Kambe's coupling scheme for a Heisenberg magnet on a star with four arms

Site i has spin sᵢ and spin vector Sᵢ (ħ = 1). Find the lowest eigenvalue E₀, and the fields h at which the magnetization jumps when −hΣᵢ Sᵢᶻ is added, for
  (a) H = S₁·S₅ + S₂·S₅ + S₃·S₅ + S₄·S₅, with all spins 3/2
  (b) H = S₁·S₅ + S₂·S₅ + S₃·S₅ + S₄·S₅, with all spins 1
  (c) H = S₁·S₅ + S₂·S₅ + S₃·S₅ + S₄·S₅, with spin 1/2 on sites 1, 2, 3 and 4; 3/2 on site 5

(a) Let A = S₁ + S₂, B = S₃ + S₄, C = A + B, S = C + S₅. Then
  H = C·S₅ = −(1/2)C² + (1/2)S² − 15/8.
These squares commute, a group of spin p has the square p(p + 1), and only the triangle rule ties their spins. For each spin of each group, keep the least sum of the terms within it, with the spins of its two parts that reach it:
  For A, spin 0 gives 0; 1 gives 0; 2 gives 0; 3 gives 0
  For B, spin 0 gives 0; 1 gives 0; 2 gives 0; 3 gives 0
  For C, spin 0 from (0, 0) gives 0; 1 from (0, 1) gives −1; 2 from (0, 2) gives −3; 3 from (0, 3) gives −6; 4 from (1, 3) gives −10; 5 from (2, 3) gives −15; 6 from (3, 3) gives −21
  For S, spin 1/2 from (2, 3/2) gives −3 + 3/8 = −21/8; 3/2 from (3, 3/2) gives −6 + 15/8 = −33/8; 5/2 from (4, 3/2) gives −10 + 35/8 = −45/8; 7/2 from (5, 3/2) gives −15 + 63/8 = −57/8; 9/2 from (6, 3/2) gives −21 + 99/8 = −69/8; 11/2 from (6, 3/2) gives −21 + 143/8 = −25/8; 13/2 from (6, 3/2) gives −21 + 195/8 = 27/8; 15/2 from (6, 3/2) gives −21 + 255/8 = 87/8

So E₀ = −69/8 − 15/8 = −21/2, at total spin 9/2. Minimizing each square separately would give −45/2, 114% too low. The slopes of the lower convex hull of the last line are the fields: the magnetization jumps to 11/2 at h = 11/2, to 13/2 at h = 13/2 and to 15/2 at h = 15/2.

(b) With the same groups,
  H = C·S₅ = −(1/2)C² + (1/2)S² − 1.
The least partial sums are
  For A, spin 0 gives 0; 1 gives 0; 2 gives 0
  For B, spin 0 gives 0; 1 gives 0; 2 gives 0
  For C, spin 0 from (0, 0) gives 0; 1 from (0, 1) gives −1; 2 from (0, 2) gives −3; 3 from (1, 2) gives −6; 4 from (2, 2) gives −10
  For S, spin 0 from (1, 1) gives −1; 1 from (2, 1) gives −3 + 1 = −2; 2 from (3, 1) gives −6 + 3 = −3; 3 from (4, 1) gives −10 + 6 = −4; 4 from (4, 1) gives −10 + 10 = 0; 5 from (4, 1) gives −10 + 15 = 5

So E₀ = −4 − 1 = −5, at total spin 3. Minimizing each square separately would give −11, 120% too low. The magnetization jumps to 4 at h = 4 and to 5 at h = 5.

(c) With the same groups,
  H = C·S₅ = −(1/2)C² + (1/2)S² − 15/8.
The least partial sums are
  For A, spin 0 gives 0; 1 gives 0
  For B, spin 0 gives 0; 1 gives 0
  For C, spin 0 from (0, 0) gives 0; 1 from (0, 1) gives −1; 2 from (1, 1) gives −3
  For S, spin 1/2 from (2, 3/2) gives −3 + 3/8 = −21/8; 3/2 from (2, 3/2) gives −3 + 15/8 = −9/8; 5/2 from (2, 3/2) gives −3 + 35/8 = 11/8; 7/2 from (2, 3/2) gives −3 + 63/8 = 39/8

So E₀ = −21/8 − 15/8 = −9/2, at total spin 1/2. Every square is at its own optimum. The magnetization jumps to 3/2 at h = 3/2, to 5/2 at h = 5/2 and to 7/2 at h = 7/2.